A one-dimensional cluster ABCD with contact forces

The real line holds one particle A of mass 3, one particle B of mass 5, one particle C of mass 3 and one particle D of mass 1. H = Σpᵢ²/2mᵢ + Σgᵢⱼδ(xᵢ − xⱼ) over six pairs (ħ = 1), where g(AB) = −2, g(AC) = −1, g(AD) = 2, g(BC) = −2, g(BD) = −3 and g(CD) = 1. Is ABCD stable, and where is the bottom E of its spectrum?

Decimal bounds, including those on the margin of stability, are rounded outwards (lower ones down, upper ones up). Percentages come from the printed bounds.

A pair of reduced mass μ has the cusp exp(−κ|x|), with κ = −μg: κ(AB) = 2 × 15/8 = 15/4, κ(AC) = 1 × 3/2 = 3/2, κ(AD) = −2 × 3/4 = −3/2, κ(BC) = 2 × 15/8 = 15/4, κ(BD) = 3 × 5/6 = 5/2 and κ(CD) = −1 × 3/4 = −3/4. So AB is bound at −½ × 15/4 × 2 = −15/4, AC is bound at −½ × 3/2 × 1 = −3/4, BC is bound at −½ × 15/4 × 2 = −15/4 and BD is bound at −½ × 5/2 × 3 = −15/4.

Hall–Post: the internal kinetic energy is the sum of the pairs' relative ones with weights (mᵢ + mⱼ)/12, and each weight divides that pair's energy. Dropping the AD and CD repulsion leaves E ≥ −(15/4)/(2/3) − (3/4)/(1/2) − (15/4)/(2/3) − (15/4)/(1/2) = −81/4 = −20.2500.

Barta: E is at least the least Hψ/ψ of any positive ψ. The product ψ of the six cusps cancels every δ, and decays in each gap at the rate a = Σκ of the pairs spanning it. With vᵢ = −∂ᵢ ln ψ/mᵢ, the twelve orderings up to reflection have
ordering | a | v | Hψ/ψ = −Σ½mv² | probability, rounded to sum to 1
ABCD | 15/4, 25/4, 1/4 | −5/4, −1/2, 2, 1/4 | −9 | 0.2066
ABDC | 15/4, 25/4, 9/2 | −5/4, −1/2, 7/4, 3/2 | −63/8 | 0.0115
ACBD | 15/4, 21/4, 1/4 | −5/4, −1/2, 1, 1/4 | −21/4 | 0.2460
ACDB | 15/4, 21/4, 10 | −5/4, −1/2, −19/4, 2 | −24 | 0.0061
ADBC | 15/4, 7, 9/2 | −5/4, −13/4, 1/2, 3/2 | −93/8 | 0.0103
ADCB | 15/4, 7, 10 | −5/4, −13/4, −1, 2 | −153/8 | 0.0046
BACD | 10, 25/4, 1/4 | −2, 5/4, 2, 1/4 | −147/8 | 0.0775
BADC | 10, 25/4, 9/2 | −2, 5/4, 7/4, 3/2 | −69/4 | 0.0043
BCAD | 10, 7, 1/4 | −2, 1, 9/4, 1/4 | −153/8 | 0.0692
BDAC | 10, 21/4, 9/2 | −2, 19/4, 1/4, 3/2 | −99/4 | 0.0051
CABD | 9/2, 21/4, 1/4 | −3/2, −1/4, 1, 1/4 | −6 | 0.2050
CBAD | 9/2, 7, 1/4 | −3/2, −1/2, 9/4, 1/4 | −93/8 | 0.1538
The least value, in BDAC, proves E ≥ −99/4 = −24.7500. The probabilities go as 1/Πa, and averaging with their unrounded values gives E ≤ −20731/2168 ≤ −9.5622.

The v need not be a gradient. Squaring ∂ᵢ + mᵢvᵢ proves E ≥ −max Σ½mv² whenever the separation speeds of two neighbours, before and after their exchange, add up to at least −2g: 4 for AB, 2 for AC, −4 for AD, 4 for BC, 6 for BD and −2 for CD. The optimum rounds to this, with v reversed and negated in mirror images.
ordering | v | Σ½mv²
ABCD | −1.88, −0.14, 1.95, 0.55 | 11.2056
ABDC | −1.66, −0.44, 2.24, 1.64 | 11.1606
ACBD | −1.79, −0.8, 1.11, 2.17 | 11.20085
ACDB | −0.71, 0.25, −3.89, 1.05 | 11.1722
ADBC | −0.86, −3.23, 0.09, 1.79 | 11.15225
ADCB | −0.52, −3, −0.86, 1.44 | 11.199
BACD | −1.53, 0.73, 1.73, 0.28 | 11.18015
BADC | −1.61, 1.17, 1.54, 0.99 | 11.18955
BCAD | −1.52, 0.74, 1.74, 0.22 | 11.163
BDAC | −0.97, 3.99, −0.38, 0.66 | 11.1823
CABD | −1.79, −0.78, 1.12, 2.16 | 11.18755
CBAD | −1.87, −0.13, 1.97, 0.34 | 11.16675
In CBAD, for instance, CB has 1.74 + 2.26 = 4 with BCAD, BA has 2.1 + 1.9 = 4 with CABD and AD has −1.63 − 2.37 = −4 with CBDA. Hence E ≥ −11.2056.

For an upper bound, let the rate in a gap depend freely on the two groups that it separates: a = 4.8 for A–BCD, 8.7 for B–ACD, 5.1 for C–ABD, 0.76 for D–ABC, 6.3 for AB–CD, 6.7 for AC–BD and 6.5 for AD–BC.
ordering | probability | v | Σ½mv² | contacts Σga
ABCD | 0.1837 | −1.6, −0.3, 277/150, 0.76 | 9.469 | −9.6 − 12.6 + 0.76 = −21.44
ABDC | 0.0274 | −1.6, −0.3, 1.2, 1.7 | 9.120 | −9.6 − 18.9 + 5.1 = −23.4
ACBD | 0.1727 | −1.6, −19/30, 1.188, 0.76 | 8.259 | −4.8 − 13.4 − 2.28 = −20.48
ACDB | 0.0151 | −1.6, −19/30, −2, 1.74 | 14.01 | −4.8 + 6.7 − 26.1 = −24.2
ADBC | 0.0265 | −1.6, −1.7, 0.28, 1.7 | 9.816 | 9.6 − 19.5 − 10.2 = −20.1
ADCB | 0.0156 | −1.6, −1.7, −11/15, 1.74 | 13.66 | 9.6 + 6.5 − 17.4 = −1.3
BACD | 0.1013 | −1.74, 0.8, 277/150, 0.76 | 13.93 | −17.4 − 6.3 + 0.76 = −22.94
BADC | 0.0151 | −1.74, 0.8, 1.2, 1.7 | 13.58 | −17.4 + 12.6 + 5.1 = 0.3
BCAD | 0.0982 | −1.74, 11/15, 287/150, 0.76 | 14.16 | −17.4 − 6.5 + 1.52 = −22.38
BDAC | 0.0142 | −1.74, 2, 8/15, 1.7 | 14.33 | −26.1 + 13.4 − 5.1 = −17.8
CABD | 0.1626 | −1.7, −8/15, 1.188, 0.76 | 8.579 | −5.1 − 13.4 − 2.28 = −20.78
CBAD | 0.1676 | −1.7, −0.28, 287/150, 0.76 | 10.31 | −10.2 − 13 + 1.52 = −21.68
The unrounded entries give E ≤ −10.3841, and sums of 3, 8 and 24 such functions give −10.5043, −10.5913 and −10.6302 (0.94 s).

Against E ≤ −10.6302, relative gaps are 90% for Hall–Post, 133% for Barta and 5.2% for the unrounded v, whose bound is −11.1828 (20 ms). Dropping the AD repulsion lowers that to −12.853. Dropping the CD repulsion lowers that to −11.964. Uncertified, the optimum's multipliers (and the trial state) give probability 0.160 (0.174) to ABCD, 0.162 (0.166) to CBAD and 0.132 (0.155) to ACBD, the trial state's three likeliest orderings, while ⟨δ⟩ is 4.01 (4.18) for AB, 2.93 (3.05) for AC, 0.26 (0.54) for AD, 4.08 (4.25) for BC, 1.39 (1.02) for BD and 0.39 (0.62) for CD.

The same bound on the fragments gives thresholds of at least −10.3031 for D + ABC, at least −6.3968 for A + BCD, at least −5.8096 for C + ABD, −9/2 for AC + BD, −15/4 for AB + CD, −15/4 for AD + BC and at least −0.7501 for B + ACD. So ABCD is stable, by at least 0.3271, or about 3.1% of |E|.